Do the charges −1, −1.05 and 0.95 bind at masses 1, 1 and 1/2?

In the 3D continuum (ħ = 1), three particles with masses 1, 1 and 1/2 and charges −1, −1.05 and 0.95 have
H = p₁²/2 + p₂²/2 + p₃² + 1.05/r₁₂ − 0.95/r₁₃ − 0.9975/r₂₃.
E is the bottom of the spectrum at zero total momentum, with no exchange symmetry imposed.

Final and intermediate bounds are rounded outwards (lower ones down, upper ones up), with their coefficients rounded in the safe direction and the limit on ε down. Percentages come from the printed numbers.

1. The threshold. The atom 13 has reduced mass 1/3 and energy −361/2400 and the atom 23 has reduced mass 1/3 and energy −0.165834375, so binding means E < −0.165834375. Far away, particle 1 feels 1/(10r), so any binding has to come from short distances.

2. One exponential. Any state's mean energy bounds E from above. Put r₁₂ = x + y, r₁₃ = x + z, r₂₃ = y + z, with volume r₁₂r₁₃r₂₃ dx dy dz. For the weight exp(−αx − βy − γz), let Π = αβγ. In units of 1/Π³, the overlap (the integral of 1) is 2(α + β + γ)(αβ + αγ + βγ) − 4Π, and the integral of 1/r₁₂ is 2α²β² + (α + β + γ)Π. By parts, ψ = e^(−F) has ⟨p²⟩ = ⟨∇²F⟩/2. Between two exponentials with exponents a, b and a′, b′ at a particle, its p² gives (a + b)(a′ + b′) − (ab′ + a′b)(1 − cos θ), with θ the angle there, and the integral of 1 − cos θ₁ is 4α²(β + γ). Take ψ = exp(−r₁₃/2 − 13r₂₃/2).
ψ² has (α, β, γ) = (1, 13, 14), Π = 182 and overlap 2·28·209 − 4·182 = 10976. 1/r₁₂ gives 2·13² + 5096 = 5434, 1/r₁₃ gives 2·14² + 5096 = 5488 and 1/r₂₃ gives 2·182² + 5096 = 71344.
Then p₁² gives (1/2)·5488 = 2744, p₂² gives (13/2)·71344 = 463736 and p₃² gives (1/2)·5488 + (13/2)·71344 = 466480. The kinetic energy is (1/2)·2744 + (1/2)·463736 + 466480 = 699720 and the net attraction is −1.05·5434 + 0.95·5488 + 0.9975·71344 = 70673.54.
Multiplying the exponents by λ gives ⟨H⟩ ≤ 63.75λ² − 6.43891λ. At λ ≈ 0.05050, E ≤ −6.43891²/(4·63.75) ≤ −0.16258. That is 2.0% above −0.165834375.

3. Two exponentials. Take ψ = φ + χ/2, with φ = exp(−r₁₃ − 15r₂₃) and χ = exp(−r₁₂ − 13r₁₃ − 3r₂₃).
φ² has (α, β, γ) = (2, 30, 32), Π = 1920 and overlap 2·64·1084 − 4·1920 = 131072. 1/r₁₂ gives 2·60² + 122880 = 130080, 1/r₁₃ gives 2·64² + 122880 = 131072 and 1/r₂₃ gives 2·960² + 122880 = 1966080.
Then p₁² gives 131072, p₂² gives 15·1966080 = 29491200 and p₃² gives 131072 + 15·1966080 = 29622272. The kinetic energy is (1/2)·131072 + (1/2)·29491200 + 29622272 = 44433408 and the net attraction is −1.05·130080 + 0.95·131072 + 0.9975·1966080 = 1949099.2.
φχ has (α, β, γ) = (15, 19, 32), Π = 9120 and overlap 2·66·1373 − 4·9120 = 144756. 1/r₁₂ gives 2·285² + 601920 = 764370, 1/r₁₃ gives 2·480² + 601920 = 1062720 and 1/r₂₃ gives 2·608² + 601920 = 1341248. The three 1 − cos θ give 45900, 67868 and 139264.
Then p₁² gives 14·144756 − 45900 = 1980684, p₂² gives 60·144756 − 15·67868 = 7667340 and p₃² gives 256·144756 − 198·139264 = 9483264. The kinetic energy is (1/2)·1980684 + (1/2)·7667340 + 9483264 = 14307276 and the net attraction is −1.05·764370 + 0.95·1062720 + 0.9975·1341248 = 1544890.38.
χ² has (α, β, γ) = (28, 8, 32), Π = 7168 and overlap 2·68·1376 − 4·7168 = 158464. 1/r₁₂ gives 2·224² + 487424 = 587776, 1/r₁₃ gives 2·896² + 487424 = 2093056 and 1/r₂₃ gives 2·256² + 487424 = 618496.
Then p₁² gives 587776 + 13·2093056 = 27797504, p₂² gives 587776 + 3·618496 = 2443264 and p₃² gives 13·2093056 + 3·618496 = 29065216. The kinetic energy is (1/2)·27797504 + (1/2)·2443264 + 29065216 = 44185600 and the net attraction is −1.05·587776 + 0.95·2093056 + 0.9975·618496 = 1988188.16.
Relative to φ², the other two have the weights (4/19)³ = 64/6859 and (1/4)·(15/56)³ ≈ 0.004804517. The sums are about 133184.0 for the norm, 44779200 for the kinetic energy and 1973067 for the attraction.
Multiplying the exponents by λ gives ⟨H⟩ ≤ 336.221λ² − 14.8145λ. At λ ≈ 0.02203, E ≤ −14.8145²/(4·336.221) ≤ −0.16318.

Result: E ≤ −0.165834375, the threshold itself. The trial states reach only −0.16318, so they fail to prove binding. Their failure doesn't prove its absence.

Second case. Three particles with masses 1, 1 and 1/2 and charges −1, −1 and 1 have
H = p₁²/2 + p₂²/2 + p₃² + 1/r₁₂ − 1/r₁₃ − 1/r₂₃.

1. The threshold. The atom 13 has reduced mass 1/3 and energy −1/6, so binding means E < −1/6 ≈ −0.16667.

2. One exponential. Take ψ = exp(−r₁₃/2 − 13r₂₃/2).
ψ² has (α, β, γ) = (1, 13, 14), Π = 182 and overlap 2·28·209 − 4·182 = 10976. 1/r₁₂ gives 2·13² + 5096 = 5434, 1/r₁₃ gives 2·14² + 5096 = 5488 and 1/r₂₃ gives 2·182² + 5096 = 71344.
Then p₁² gives (1/2)·5488 = 2744, p₂² gives (13/2)·71344 = 463736 and p₃² gives (1/2)·5488 + (13/2)·71344 = 466480. The kinetic energy is (1/2)·2744 + (1/2)·463736 + 466480 = 699720 and the net attraction is −5434 + 5488 + 71344 = 71398.
Multiplying the exponents by λ gives ⟨H⟩ ≤ 63.75λ² − 6.50491λ. At λ ≈ 0.05102, E ≤ −6.50491²/(4·63.75) ≤ −0.16593. That is 0.44% above −1/6.

3. Two exponentials. Take ψ = φ + χ, with φ = exp(−4r₁₃ − r₂₃) and χ = exp(−r₁₃ − 4r₂₃).
φ² has (α, β, γ) = (8, 2, 10), Π = 160 and overlap 2·20·116 − 4·160 = 4000. 1/r₁₂ gives 2·16² + 3200 = 3712, 1/r₁₃ gives 2·80² + 3200 = 16000 and 1/r₂₃ gives 2·20² + 3200 = 4000.
Then p₁² gives 4·16000 = 64000, p₂² gives 4000 and p₃² gives 4·16000 + 4000 = 68000. The kinetic energy is (1/2)·64000 + (1/2)·4000 + 68000 = 102000 and the net attraction is −3712 + 16000 + 4000 = 16288.
φχ has (α, β, γ) = (5, 5, 10), Π = 250 and overlap 2·20·125 − 4·250 = 4000. 1/r₁₂ gives 2·25² + 5000 = 6250, 1/r₁₃ gives 2·50² + 5000 = 10000 and 1/r₂₃ gives 2·50² + 5000 = 10000. The three 1 − cos θ give 1500, 1500 and 4000.
Then p₁² gives 4·4000 = 16000, p₂² gives 4·4000 = 16000 and p₃² gives 25·4000 − 17·4000 = 32000. The kinetic energy is (1/2)·16000 + (1/2)·16000 + 32000 = 48000 and the net attraction is −6250 + 10000 + 10000 = 13750.
χ² mirrors φ², so φχ counts with the relative weight (16/25)³ = 0.262144. The sums are about 5048.58 for the norm, 114583 for the kinetic energy and 19892.5 for the attraction.
Multiplying the exponents by λ gives ⟨H⟩ ≤ 22.6961λ² − 3.94021λ. At λ ≈ 0.08680, E ≤ −3.94021²/(4·22.6961) ≤ −0.17101.

Result: E ≤ −0.17101. The system is bound by at least 0.17101 − 1/6 ≥ 0.00434, or about 2.6% of the atom's binding energy, which step 2's state missed. A large basis gives −0.17634 (uncertified), so the proof finds about 45% of the binding.
Step 3's state has ⟨1/r₁₂⟩ ≤ 0.0920, ⟨1/r₁₃⟩ ≈ 0.217 and ⟨1/r₂₃⟩ ≈ 0.217. So it stays below −1/6 while the coefficient of 1/r₁₂ is under 1 + 0.00434/0.0920 ≥ 1.047. Its symmetry also makes ⟨H⟩ the same for the inverse masses 1 ± ε, whose threshold is −(1/2)/(3 − ε). Since 3 − (1/2)/0.17101 > 0.076, those bind for all ε ≤ 0.076.